The best order of 5 unequal inverse-square repellers in a linear harmonic trap

5 classical particles move on the x axis: 1 of kind A (charge q = 2, trap energy x²), 3 of kind B (charge q = 3, trap energy 1.5x²) and 1 of kind C (charge q = 9, trap energy 4.5x²). A pair at distance r adds qq′/r². Find the order in the ground state, and enclose its energy E₀.

Bounds, including the cost of other orders, are rounded outwards (lower ones down, upper ones up), and the closest rival's energy down and its slack up. Percentages come from the printed bounds.

Clusters first. Write each trap energy as kx²/2. The k total 20, so Lagrange's identity bounds the trap energy below by Σ_pairs kk′r²/40, and each pair can be minimized alone.
pair | number | energy | best r | minimum
AB | 3 | (3/20)r² + 6/r² | 2.515 | 1.8974
AC | 1 | (9/20)r² + 18/r² | 2.515 | 5.6921
BB | 3 | (9/40)r² + 9/r² | 2.515 | 2.8460
BC | 3 | (27/40)r² + 27/r² | 2.515 | 8.5381
So E₀ ≥ 45.53. The sum of a triple's three such pair energies has the minimum (certified as below) ABB 8.007 (×3), ACB 17.902 (×3), BBB 10.457 (×1), BCB 22.500 (×3). Each pair lies in 3 triples, and dividing the total by 3 gives E₀ ≥ 51.89. The 5 clusters of 4, divided by 3, give 59.18.

In a fixed order each pair energy is convex in x′ − x, so it lies above its tangent at trial positions, a constant force 2qq′/r³. The particles then decouple. With G the net force on one from the others, minimizing kx²/2 − Gx gives E ≥ E_trial − Σ (kx − G)²/(2k) for that whole order. Take ABCBB at −3.23, −1.9, −0.15, 1.56, 2.94. For each later particle, a row gives the distance, the pair energy and the force on that particle.
A₁ | 1.33, 3.3919, 5.1007 | 3.08, 1.8975, 1.2321 | 4.79, 0.2615, 0.1092 | 6.17, 0.1576, 0.0511
B₂ | 1.75, 8.8163, 10.0758 | 3.46, 0.7518, 0.4346 | 4.84, 0.3842, 0.1588
C₃ | 1.71, 9.2336, 10.7995 | 3.09, 2.8278, 1.8303
B₄ | 1.38, 4.7259, 6.8491
particle | G | kx | slack
A₁ | −6.4931 | −6.46 | 0.00027
B₂ | −5.5685 | −5.7 | 0.0029
C₃ | −1.3219 | −1.35 | 4.4×10⁻⁵
B₄ | 4.4942 | 4.68 | 0.0058
B₅ | 8.8893 | 8.82 | 0.00080
The rows' pair energies sum to 5.7085 + 9.9523 + 12.0614 + 4.7259, and the trap adds 32.5650. The minimum for ABCBB is therefore in [65.0032, 65.0131].

trial for ABCBB | lower | upper | gap/E₀
equal spacing 1.5 from −3.2, matched to the equilibrium | 45 | 67 | 34%
equilibrium rounded to 0.1 | 63.7 | 65.2 | 2.3%
equilibrium rounded to 0.01 | 65.0032 | 65.0131 | 0.015%
equilibrium rounded to 0.001 | 65.01219 | 65.01233 | 0.00022%
Measured from the final upper bound, the cluster bounds leave 30%, 20% and 9.0%.

The closest rival, BACBB, taken at −2.96, −1.71, −0.14, 1.56, 2.95, has the unbalanced forces 0.046, −0.2, 0.149, 0.147, −0.112, so it can't go below its energy less its slack, 65.760 − 0.018 = 65.742. Certifying all 10 orders (up to reflection) at their equilibria, in interval arithmetic, took under 0.01 s.
rank | order | spacings | E, at least
1 | ABCBB | 1.33, 1.75, 1.70, 1.38 | 65.01231
2 | BACBB | 1.25, 1.58, 1.70, 1.38 | 65.759
3 | ABBCB | 1.30, 1.25, 1.64, 1.92 | 66.19
4 | ACBBB | 1.87, 1.63, 1.21, 1.35 | 67.12
5 | BABCB | 1.20, 1.11, 1.63, 1.92 | 67.15
6 | BBACB | 1.34, 1.09, 1.48, 1.92 | 67.34
7 | ABBBC | 1.28, 1.21, 1.16, 1.63 | 70.94
8 | BABBC | 1.18, 1.07, 1.16, 1.62 | 71.97
9 | BBBAC | 1.33, 1.18, 1.04, 1.47 | 72.23
10 | BBABC | 1.32, 1.05, 1.03, 1.61 | 72.40
The first equilibrium's energy is at most 65.01232. So 65.01231 ≤ E₀ ≤ 65.01232, and the ground state is ABCBB. Any inequivalent order costs at least 0.74 more, about 1.1% of E₀.